Consistent marginals for a spin-½ Heisenberg strip with five sites, one triangle and two pendant spins per cell

Each cell n ∈ ℤ has spins aₙ, bₙ, cₙ, dₙ and fₙ of length ½ (ħ = 1), and

H = Σₙ [aₙ·bₙ + dₙ·fₙ + bₙ·cₙ + cₙ·dₙ + bₙ·dₙ + dₙ·bₙ₊₁].

Bound the ground-state energy per cell, e, by requiring a cluster's density matrix to look translation invariant.

Gaps and percentages come from the printed, rounded numbers.

On the consecutive sites b₁, c₁, d₁, f₁, a₂, b₂, c₂, d₂ (written b₁…d₂), sharing each term equally among its copies gives

K = a₂·b₂ + d₁·f₁ + (1/2) (b₁·c₁ + b₂·c₂ + c₁·d₁ + c₂·d₂ + b₁·d₁ + b₂·d₂) + d₁·b₂,

whose translates add up to H. The lowest sectors of K begin at −(3 + √3)/2 ≈ −2.36603 for total spin 0 (14 multiplets), −2.003 for 1 (28) and −1.590 for 2 (20). So e ≥ −2.367 (bounds are verified and rounded outwards). Averaged over translations, the true state has the same reduced density matrix (marginal) on b₁c₁d₁ and b₂c₂d₂, and minimizing ⟨K⟩ under that condition raises the bound to −2.024. To see what matters, each row below requires one more operator to have the same mean on all its copies in the cluster. Each was picked for its gain and simplicity, from up to 13 tried at that step.

operator | copies' means in the previous optimal density matrix | e ≥ | part of the full gain so far
bₙ·cₙ | −0.75, 0.00 | −2.122 | 71%
cₙ·dₙ | −0.16, −0.71 | −2.024 | 100%

The multipliers of these conditions add terms that cancel between translates. Rounded, they give the certificate

K′ = a₂·b₂ + d₁·f₁ + 0.25 b₁·c₁ + 0.75 b₂·c₂ + 0.75 c₁·d₁ + 0.25 c₂·d₂ + 0.5 b₁·d₁ + 0.5 b₂·d₂ + d₁·b₂.

The lowest sectors of K′ begin at −2.0264 for total spin 0, −1.997 for 1 and −1.869 for 2. So e ≥ −2.027. The last row's −2.024 uses the multipliers before rounding, in a separate certificate.

Matrix-product states of bond dimension χ give e ≤ −1.900 (χ = 2), −1.978 (χ = 4), −1.9880 (χ = 8), −1.9903 (χ = 16) and −1.9907 (χ = 32). The best product state found has −1.1250, so the correlation energy is about 0.8657. The table's three lower bounds impose no condition, equal means for the terms of H, and equal marginals. The gap from the third to −1.9907 is given relative to the correlation energy.

best cluster tried of each length | states | no condition | terms of H | marginals | gap | time
b₁…b₂ | 64 | −2.367 | −2.367 | −2.367 | 43% | 0.08 s
b₁…c₂ | 128 | −2.081 | −2.064 | −2.064 | 8.5% | 0.04 s
b₁…d₂ | 256 | −2.367 | −2.024 | −2.024 | 3.8% | 0.07 s
a₁…d₂ | 512 | −2.191 | −2.014 | −2.007 | 1.9% | 0.3 s
a₁…f₂ | 1024 | −2.112 | −2.014 | −2.007 | 1.9% | 0.5 s
c₁…c₃ | 2048 | −2.145 | −2.013 | −1.9981 | 0.85% | 1 s
b₁…c₃ | 4096 | −2.096 | −2.005 | −1.9969 | 0.72% | 6 s

Hence −1.9969 ≤ e ≤ −1.9907. The lower bound comes from the marginals on b₁…c₃, by a separate certificate that is not printed. On b₁…c₃, operators outside H close 57% of the gap left at −2.005.

uncertified mean | optimum on 8 spins | on 12 | trial state
aₙ·bₙ | −0.582 | −0.586 | −0.588
dₙ·fₙ | −0.582 | −0.586 | −0.588
bₙ·cₙ | −0.278 | −0.283 | −0.279
cₙ·dₙ | −0.278 | −0.281 | −0.279
bₙ·dₙ | −0.044 | −0.021 | −0.024
dₙ·bₙ₊₁ | −0.260 | −0.239 | −0.233

The optimum has entropy under 0.01 bits on b₁…d₂ but 2.39 on b₁c₁d₁, a drop that no translation-invariant state can have. On b₁…c₃ the drop is 0.82 bits.